Ground-state bootstrap of an anharmonic well in a magnetic field

A spinless particle of unit mass and charge moves in ℝ³, with ħ = 1, in a uniform field B = 0.5 along z. H = ½(p − A)² + V, with A = ½B(−y, x, 0) and
  V = −(x² + y² + z²) + 0.25(x² + y² + z²)² + 0.25xyz.
Bound the ground energy E₀ on both sides.

Bounds, including those on V and trial energies, are rounded outwards (lower ones down, upper ones up). Widths and growth factors come from the printed numbers, and keep two significant digits.

Expanded,
  H = 0.5p_x² + 0.5p_y² + 0.5p_z² − 0.25xp_y + 0.25yp_x + 0.25x⁴ + 0.5x²y² + 0.5x²z² + 0.25y⁴ + 0.5y²z² + 0.25z⁴ + 0.25xyz − 0.96875x² − 0.96875y² − z².
Means are averaged over the symmetries (x, y) → (−x, −y); (y, z) → (−y, −z) with complex conjugation; (x, y, z) → (y, −x, −z). The equations of motion are
  i[H, x] = p_x + 0.25y
  i[H, y] = p_y − 0.25x
  i[H, z] = p_z
  i[H, p_x] = 0.25p_y − x³ − xy² − xz² − 0.25yz + 1.9375x
  i[H, p_y] = −0.25p_x − x²y − y³ − yz² − 0.25xz + 1.9375y
  i[H, p_z] = −x²z − y²z − z³ − 0.25xy + 2z
and stationarity gives
  O = xp_x: (16⟨p_x²⟩ + 4⟨xp_y⟩ + 4⟨yp_x⟩ − 16⟨x⁴⟩ − 16⟨x²y²⟩ − 16⟨x²z²⟩ − 4⟨xyz⟩ + 31⟨x²⟩)/16 = 0
  O = yp_y: (16⟨p_y²⟩ − 4⟨xp_y⟩ − 4⟨yp_x⟩ − 16⟨x²y²⟩ − 16⟨y⁴⟩ − 16⟨y²z²⟩ − 4⟨xyz⟩ + 31⟨y²⟩)/16 = 0
  O = zp_z: ⟨p_z²⟩ − ⟨x²z²⟩ − ⟨y²z²⟩ − ⟨z⁴⟩ − 0.25⟨xyz⟩ + 2⟨z²⟩ = 0
No operator lowers the ground energy, so ⟨O†[H, O]⟩ ≥ 0:
  O = x − iy: −⟨xp_y⟩ + ⟨yp_x⟩ + 0.25⟨x²⟩ + 0.25⟨y²⟩ + 1 ≥ 0
  O = p_x + ip_y: (−4⟨p_x²⟩ − 4⟨p_y²⟩ + 16⟨x³p_y⟩ − 16⟨x²yp_x⟩ + 16⟨xy²p_y⟩ + 16⟨xz²p_y⟩ − 16⟨y³p_x⟩ − 16⟨yz²p_x⟩ − 4⟨xzp_x⟩ + 4⟨yzp_y⟩ − 31⟨xp_y⟩ + 31⟨yp_x⟩ + 32⟨x²⟩ + 32⟨y²⟩ + 16⟨z²⟩ − 31)/16 ≥ 0
  O = p_x − ip_y: (4⟨p_x²⟩ + 4⟨p_y²⟩ − 16⟨x³p_y⟩ + 16⟨x²yp_x⟩ − 16⟨xy²p_y⟩ − 16⟨xz²p_y⟩ + 16⟨y³p_x⟩ + 16⟨yz²p_x⟩ + 4⟨xzp_x⟩ − 4⟨yzp_y⟩ + 31⟨xp_y⟩ − 31⟨yp_x⟩ + 32⟨x²⟩ + 32⟨y²⟩ + 16⟨z²⟩ − 31)/16 ≥ 0
  O = p_x − ix: (−32⟨p_x²⟩ + 8⟨xp_y⟩ − 8⟨yp_x⟩ − 32⟨x⁴⟩ − 32⟨x²y²⟩ − 32⟨x²z²⟩ − 8⟨xyz⟩ + 110⟨x²⟩ + 16⟨y²⟩ + 16⟨z²⟩ − 15)/32 ≥ 0
  O = p_z − iz: −⟨p_z²⟩ − ⟨x²z²⟩ − ⟨y²z²⟩ − ⟨z⁴⟩ − 0.25⟨xyz⟩ + 0.5⟨x²⟩ + 0.5⟨y²⟩ + 3.5⟨z²⟩ − 0.5 ≥ 0
Products of x and p are Weyl-ordered.

The lowest Landau level and V ≥ −1.148, which a sum of squares proves, give E₀ ≥ −0.898. With mixed moments, H equals −0.5 + Σ v†Gv, where the positive pivots of G's Gaussian elimination show that it is a sum of squares:
  v = (y² + z², x², 1), G = [0.25, 0.239, −0.6; 0.239, 0.25, −0.589875; −0.6, −0.589875, 1.475], pivots ≈ 0.25, 0.022, 0.023
    v†Gv = 0.25x⁴ + 0.478x²y² + 0.478x²z² + 0.25y⁴ + 0.5y²z² + 0.25z⁴ − 1.17975x² − 1.2y² − 1.2z² + 1.475
  v = (p_z, ixy, iz), G = [0.5, −0.0985, −0.314; −0.0985, 0.022, 0.0625; −0.314, 0.0625, 0.2], pivots ≈ 0.50, 0.0026, 0.0026
    v†Gv = 0.5p_z² + 0.022x²y² + 0.125xyz + 0.2z² − 0.314
  v = (p_y, ip_x, ixz, iy, x), G = [0.5, −0.188, −0.0912, −0.338, −0.125; −0.188, 0.5, 0, 0.125, 0.323; −0.0912, 0, 0.022, 0.0625, 0.0007; −0.338, 0.125, 0.0625, 0.23125, 0.0831; −0.125, 0.323, 0.0007, 0.0831, 0.211], pivots ≈ 0.50, 0.43, 0.0026, 0.0026, 0.0023
    v†Gv = 0.5p_x² + 0.5p_y² − 0.25xp_y + 0.25yp_x + 0.022x²z² + 0.125xyz + 0.211x² + 0.23125y² − 0.661
So E₀ ≥ −0.5.

By themselves, squares O†O with O above weight 2 add nothing, since their leading terms can't cancel. They count in the rows that impose both ⟨O†O⟩ ≥ 0 and ⟨O†[H, O]⟩ ≥ 0. The weights are 1 for x, y and z and 2 for each momentum. The table has the least and greatest ⟨H⟩ that the constraints allow, for all O up to a weight, from exactly checked semidefinite duals. The width between them is relative to E₀ − min V ≈ 1.23.

constraints | free moments | lower | upper | width | seconds
squares only | 12 | −0.47 | none | — | 0.02
both, weight 2 | 12 | −0.47 | 0.50 | 0.79 | 0.04
both, weight 3 | 32 | 0.064 | 0.34 | 0.22 | 0.1
both, weight 4 | 68 | 0.08211 | 0.098 | 0.013 | 2
both, weight 5 | 135 | 0.0823321 | 0.082364 | 2.6×10⁻⁵ | 19

A trial state with 24 oscillator states a mode gives E₀ ≤ 0.0823337. With constraints left out at weight 4, each bound's distance from the opposite end of the best interval, [0.0823321, 0.0823337], grows by the factor in brackets:

restriction | lower | upper
momenta appear in no product | 0.026 (×250) | 0.47 (×25)
no product of two momenta | 0.0805 (×8.2) | 0.108 (×1.6)
no O above weight 2 mixes variables | −0.04 (×550) | 0.39 (×20)
⟨O†[H, O]⟩ ≥ 0 only to weight 3, stationarity kept | 0.064 (×82) | 0.34 (×16)
⟨O†O⟩ only to weight 3 | 0.068 (×64) | 0.181 (×6.3)

With ⟨H⟩ at most the trial state's energy, the constraints bound other means, beside uncertified values.

mean of | certified at weight 4 | an optimum with squares only
L = xp_y − yp_x | [0.00052, 0.00141] | 0.015
x² + y² | [1.2458, 1.2506] | 1.57
(x² + y²)² | [2.646, 2.659] | 2.45

The trial states (x + iy)ᵐ exp(−(x² + y²)/4v − z²/2.24) have energies
  m = 0: 0.25/v − 7111/70000 − 1.3775v + 2v² ≤ 0.201 at v = 0.55
  m = 1: 0.5/v − 24611/70000 − 2.755v + 6v² ≤ 0.735 at v = 0.44
At B = 0, weight 4 and a trial state put the ground energy in [0.04272, 0.04295], so the diamagnetic shift is in [0.039382, 0.039614]. In other fields, at weight 4:

B | E₀ | ⟨xp_y − yp_x⟩
0.25 | [0.052, 0.071] | [−0.005, 0.010]
0.75 | [0.129, 0.143] | [−0.001, 0.015]
1 | [0.194, 0.205] | [0.0002, 0.015]